The 4pσ level of NLi⁹⁺ at R = 2.5 bohr

An electron in ℝ³ has H = −½Δ − 7/r_A − 3/r_B in atomic units, with A and B fixed 2.5 apart. In ξ = (r_A+r_B)/2.5 and η = (r_B−r_A)/2.5, 4pσ has axial angular momentum m = 0, 2 nodes in ξ and one node in η. We enclose the 4pσ eigenvalue E.

Bounds are rounded outwards (lower ones down, upper ones up). Gaps and percentages come from the printed numbers, unless stated otherwise.

At R = 0 the level is the 4p state of charge 10, at −25/8. 3sσ and 4pσ never cross, so at large R they end at −49/18 (n = 3 on A) and −49/32 (n = 4 on A), 4pσ with parabolic numbers n₁ = 2, n₂ = 1.

With E = −(8/25)p², 2r_Ar_B(H−E) splits into
X = −∂(ξ²−1)∂ + p²(ξ²−1) − 25ξ on ξ > 1 and Y = −∂(1−η²)∂ + p²(1−η²) − 10η on |η| < 1.
Let α be X's third eigenvalue, and β Y's second. Both grow with p, and they cancel at the p of 4pσ. So any p and λ with α ≥ λ ≥ −β prove E ≥ −(8/25)p², and the reverse inequalities prove the reverse.

For a lower bound take p = 2.73 and λ = −6.8, and put ν = 25/2p = 1250/273 and x = 5.46(ξ−1). Expand in Laguerre functions, f = e^(−x/2) Σ cₖLₖ(x). X is the diagonal 10.92(k+1/2) − ν(ν−1) − 25, plus D†D with D = x d/dx + x/2 − 977/273. D†D is a sum of squares that link neighbouring k. Dropping the squares that reach k ≥ 4 can only lower X + 6.8. It leaves a diagonal tail ≥ 14.5 and this form, exact in the proof and rounded here:
−29.13c₀² − 18.21c₁² − 7.286c₂² + 3.634c₃² + (3.579c₀ + c₁)² + (2.579c₁ + 2c₂)² + (1.579c₂ + 3c₃)².
Gaussian elimination, here and below on the exact form, gives the pivots −16.3 (c₀), −9.77 (c₁), 1.93 (c₂), 1.00 (c₃). Each negative one counts an eigenvalue under λ, and with 2 negative pivots, α ≥ −6.8.

On series Σ (2l+1)uₗPₗ(η) of Legendre polynomials, Y − 6.8 has the form Σ [(2l+1)(l²+l−16.8)uₗ² + 10(l+1)(uₗ−uₗ₊₁)² + 7.4529(l+1)(l+2)(uₗ−uₗ₊₂)²/(2l+3)]. Dropping the squares that reach l ≥ 7 leaves a tail ≥ 39.2 and this symmetric 7×7 band matrix:
l | diagonal | to l+1 | to l+2 | pivot
0 | −1.831 | −10 | −4.969 | −1.83
1 | −5.457 | −20 | −8.943 | 49.1
2 | 13.75 | −30 | −12.78 | 26.2
3 | 61.91 | −40 | −16.56 | 28.8
4 | 151.9 | −50 | −20.33 | 44.5
5 | 271.8 | −60 | – | 115
6 | 407.9 | – | – | 317
With one negative pivot, β ≥ 6.8 and E ≥ −(8/25)(2.73)² ≥ −2.385.

For an upper bound keep every square, but set the coefficients with k ≥ 4 or l ≥ 7 to zero, which can only raise α and β. At p = 2.71, λ = −6.9 and ν = 1250/271, X + 6.9 gives
−29.34c₀² − 18.50c₁² − 7.663c₂² + 3.177c₃² + (3.613c₀ + c₁)² + (2.613c₁ + 2c₂)² + (1.613c₂ + 3c₃)² + (0.6125c₃)²,
with pivots −16.3 (c₀), −9.88 (c₁), 1.70 (c₂), −1.20 (c₃), so α < −6.9. Y − 6.9 gives Σ [(2l+1)(l²+l−16.9)uₗ² + 10(l+1)(uₗ−uₗ₊₁)² + 7.3441(l+1)(l+2)(uₗ−uₗ₊₂)²/(2l+3)]:
l | diagonal | to l+1 | to l+2 | pivot
0 | −2.004 | −10 | −4.896 | −2.00
1 | −5.887 | −20 | −8.813 | 44.0
2 | 12.99 | −30 | −12.59 | 24.5
3 | 60.83 | −40 | −16.32 | 24.5
4 | 150.5 | −50 | −20.03 | 20.7
5 | 294.1 | −60 | – | −80.2
6 | 503.7 | – | – | 743
With 2 negative pivots, β < 6.9 and E < −2.350.

Keeping N Laguerre and L Legendre terms, and tuning p, gives these bounds on E. The spreads are the distances between the two bounds on α, and on β, at the true p.
N | L | α spread | β spread | lower | upper | gap/(−E) | time
0 | 0 | – | – | −5.06 | none | – | 7 ms
4 | 3 | 0.04 | 7 | −2.89 | −2.18 | 30% | 7 ms
4 | 5 | 0.04 | 1 | −2.46 | −2.35 | 4.7% | 8 ms
4 | 7 | 0.04 | 0.02 | −2.3678 | −2.3631 | 0.20% | 7 ms
5 | 9 | 0.0001 | 6×10⁻⁵ | −2.364850 | −2.364836 | 0.00059% | 8 ms
6 | 11 | 2×10⁻⁶ | 6×10⁻⁸ | −2.36484052 | −2.36484035 | 7.2×10⁻⁶% | 8 ms
The first row, with no squares, solves 10p + 12.5/p − 156.25/p² = 33. With long cuts but one whole group of squares omitted, the bound is −3.71 without 10(1−η) (57% too low), −2.93 without p²(1−η²) (24% too low) and −2.90 without D†D (23% too low).

Uncertified, the eigenfunctions of X and Y for 4pσ have ⟨ξ⟩ = 1.896, ⟨ξ²⟩ = 4.273, ⟨η⟩ = 0.386 and ⟨η²⟩ = 0.317. So ⟨1/r_A⟩ = (4/5)(1.896 + 0.386)/(4.273 − 0.317) = 0.461, ⟨1/r_B⟩ = (4/5)(1.896 − 0.386)/(4.273 − 0.317) = 0.305. Their unrounded values give ⟨−½Δ⟩ = 1.78 and, by the virial theorem, dE/dR = 0.23.

Changing B's charge at R = 2.5, cuts that reach a gap of 0.01% before rounding give:
Z_B | p | N | L | E
0 | 2.2 | 4 | 9 | [−1.5313, −1.5312]
0.75 | 2.3 | 4 | 9 | [−1.7274, −1.7272]
1.5 | 2.5 | 5 | 8 | [−1.9309, −1.9307]
2.25 | 2.6 | 5 | 8 | [−2.1427, −2.1425]
3 | 2.7 | 5 | 8 | [−2.3650, −2.3648]
3.75 | 2.9 | 5 | 8 | [−2.6042, −2.6040]
4.5 | 3.0 | 5 | 8 | [−2.8901, −2.8900]